A moment hierarchy for spins 5/2 on a polyhedron of 32 triangles and 2 quadrilaterals

All 20 sites have spin s = 5/2. H = Σ J Sᵢ·Sⱼ over 52 bonds:
J = 1 on the path 1–2–…–20, 1–3, 1–8, 1–9, 1–10, 2–5, 2–6, 2–7, 3–5, 3–10, 4–10, 4–11, 4–20, 5–18, 5–20, 6–17, 6–18, 7–16, 7–17, 8–13, 8–16, 9–12, 9–13, 10–12, 11–14, 11–20, 12–14, 13–15, 13–16, 14–19, 15–17, 15–19, 17–19, 18–20
It has 3.7×10¹⁵ states and 16 site symmetries. Enclose its ground-state energy E₀.

Bounds, including those in the coupled state's steps, are rounded outwards (lower ones down, upper ones up). Gaps and percentages come from the printed bounds.

Luttinger–Tisza. As a matrix, J + diag(μ) ⪰ 0 for μ = 2.69 on {1,2,7,8,11,14,19,20}, 1.86 on {3,4,6,9,12,15,16,18} and 2.91 on {5,10,13,17}. Then H + ½Σ μSᵢ² is a sum of squares, and E₀ ≥ −½Σ μ s(s+1) = −½(8×2.69×8.75 + 8×1.86×8.75 + 4×2.91×8.75) ≥ −210.18. With s² instead, unentangled states have ⟨H⟩ ≥ −150.13.

Or split H into solvable pieces and their symmetry images, and add up the minima. S(A) sums the spins on the sites A:
  0.5 S(1,7)·S(2,8) ≥ −0.5×5×(5 + 1) = −15; likewise S(11,19)·S(14,20)
  0.25 S(1,2,3)² ≥ 0.25×(1/2)×(3/2) = 0.1875 [8 images]
  0.25 S(1,3,10)² ≥ 0.25×(1/2)×(3/2) = 0.1875 [16 images]
  0.25 S(3,4,5)² ≥ 0.25×(1/2)×(3/2) = 0.1875 [8 images]
Pairs in several pieces get their full J: 2×0.5 = 1 on 1–2, 1–3, 1–10, 3–4, 3–5 (and pairs equivalent by symmetry). Subtract the squares' s(s+1) terms, 24×8.75 = 210. So E₀ ≥ −2×15 + 8×0.1875 + 16×0.1875 + 8×0.1875 − 210 = −234.

From above, couple spins of sizes a and b to c (a ⊗ b → c), step by step. In a coupled state Sᵢ acts as gᵢS(A) (projection theorem), with g = 1 at first. Joining A to B adds the energy K times the product S(A)·S(B), where K = Σ J gᵢgⱼ over the bonds between them:
  Align S(1,4,7,12,15,18) to 15: g = 1/6.
  Align S(2,20) to 5: g = 1/2.
  Align S(3,6,11,19) to 10: g = 1/4.
  Align S(8,10,14,17) to 10: g = 1/4.
  Align S(9,16) to 5: g = 1/2.
  S(2,20) with S₅, 5 ⊗ 5/2 → 13/2: product (48.75 − 30 − 8.75)/2 = 5, K = 2×1×(1/2) = 1, energy 5; g scales by (30 + 5)/48.75 = 28/39 and 11/39.
  S(9,16) with S₁₃, 5 ⊗ 5/2 → 7/2: product (15.75 − 30 − 8.75)/2 = −11.5, K = 2×1×(1/2) = 1, energy −11.5; g scales by (30 − 11.5)/15.75 = 74/63 and −11/63.
  S(2,5,20) with S(8,10,14,17), 13/2 ⊗ 10 → 33/2: product (288.75 − 48.75 − 110)/2 = 65, K = 0, energy 0; g scales by (48.75 + 65)/288.75 = 13/33 and 20/33.
  S(3,6,11,19) with S(9,13,16), 10 ⊗ 7/2 → 27/2: product (195.75 − 110 − 15.75)/2 = 35, K = 0, energy 0; g scales by (110 + 35)/195.75 = 20/27 and 7/27.
  S(1,4,7,12,15,18) with S(3,6,9,11,13,16,19), 15 ⊗ 27/2 → 37/2: product (360.75 − 240 − 195.75)/2 = −37.5, K = 8×1×(1/6)×(5/27) + 4×1×(37/243)×(1/6) + 2×1×(−11/243)×(1/6) = 1/3, energy −12.5; g scales by (240 − 37.5)/360.75 = 270/481 and 211/481.
  S(1,3,4,6,7,9,11,12,13,15,16,18,19) with S(2,5,8,10,14,17,20), 37/2 ⊗ 33/2 → 2: product (6 − 360.75 − 288.75)/2 = −321.75, K > 0.38777, energy < −124.76.
So E₀ ≤ 5 − 11.5 − 12.5 − 124.76 = −143.76, with S = 2.

Matrix-product states of spin 0 keeping 10, 30, 100 and 300 multiplets (120 s) certify E₀ ≤ −153.09, −161.52, −164.99 and −167.43. From below, minimize ⟨H⟩ over moments that obey ⟨O†O⟩ ≥ 0 for O in a growing span of operators, and two commutator conditions that any ground state meets. Quadratics are Sᵢ·Sⱼ, Sᵢ×Sⱼ and the symmetric traceless tensors SᵢᵃSⱼᵇ (also with i = j). Gaps are relative to the best trial energy, −167.43:
  the identity and the 20 spins, which is Luttinger–Tisza with the best μ (21 moments, <0.1 s): E₀ ≥ −209.77, gap 25%
  + quadratics on the 52 bonds (361 moments, 0.2 s): E₀ ≥ −177.05, gap 5.7%
  + quadratics on 128 pairs within distance 2 (1151 moments, 2 s): E₀ ≥ −174.86, gap 4.4%
  + quadratics on all 190 pairs (1289 moments, 4 s): E₀ ≥ −174.30, gap 4.1%
  + ⟨[H, Sᵢ·Sⱼ×Sₖ]⟩ = 0 (1289 moments, 4 s): E₀ ≥ −174.12, gap 4.0%
  + ⟨[O†, [H, O]]⟩ ≥ 0 (1289 moments, 18 s): E₀ ≥ −173.44, gap 3.6%
So −8.672 ≤ E₀/20 ≤ −8.371. Entanglement gains at least −150.13 + 167.43 = 17.3, and the enclosure's width, 6.01, is 35% of that.

The quadratics gain 35.47 in reaching −174.30. That bound falls to −179.35 (14% of the gain lost) without Sᵢ·Sⱼ, falls to −203.82 (83% of the gain lost) without Sᵢ×Sⱼ and falls to −174.37 (under 1% of the gain lost) without the tensors.

Uncertified mean ⟨Sᵢ·Sⱼ⟩ in the last relaxation (trial state in brackets), for 96 of the 190 pairs:
  distance 1: −5.21 (−4.74) on 8 pairs like 1–2, −2.58 (−2.70) on 16 pairs like 1–3, −3.44 (−3.93) on 8 pairs like 1–10, −2.96 (−4.32) on 4 pairs like 3–4, −3.19 (−2.35) on 16 pairs like 3–5
  distance 2: 1.56 (1.72) on 16 pairs like 1–4, 3.84 (4.16) on 16 pairs like 1–5
  distance 3: −5.14 (−5.65) on 8 pairs like 1–14
  distance 4: 4.61 (4.12) on 4 pairs like 1–19
The pieces' gap of 40% arises as the trial state's unrounded correlations give 0.5 S(1,7)·S(2,8) ≈ −9.5 against −15, 0.25 S(1,2,3)² ≈ 1.5 against 0.1875, 0.25 S(1,3,10)² ≈ 2.1 against 0.1875 and 0.25 S(3,4,5)² ≈ 2.1 against 0.1875.

With ⟨H⟩ at most the trial energy, quadratics and commutators certify that in any ground state ⟨Sᵢ·Sⱼ⟩, averaged over the 16 pairs like 3–5, is in [−5.81, −0.15], out of [−8.75, 6.25]. Likewise S(S+1) ≤ 66.3, so the total spin is at most 7.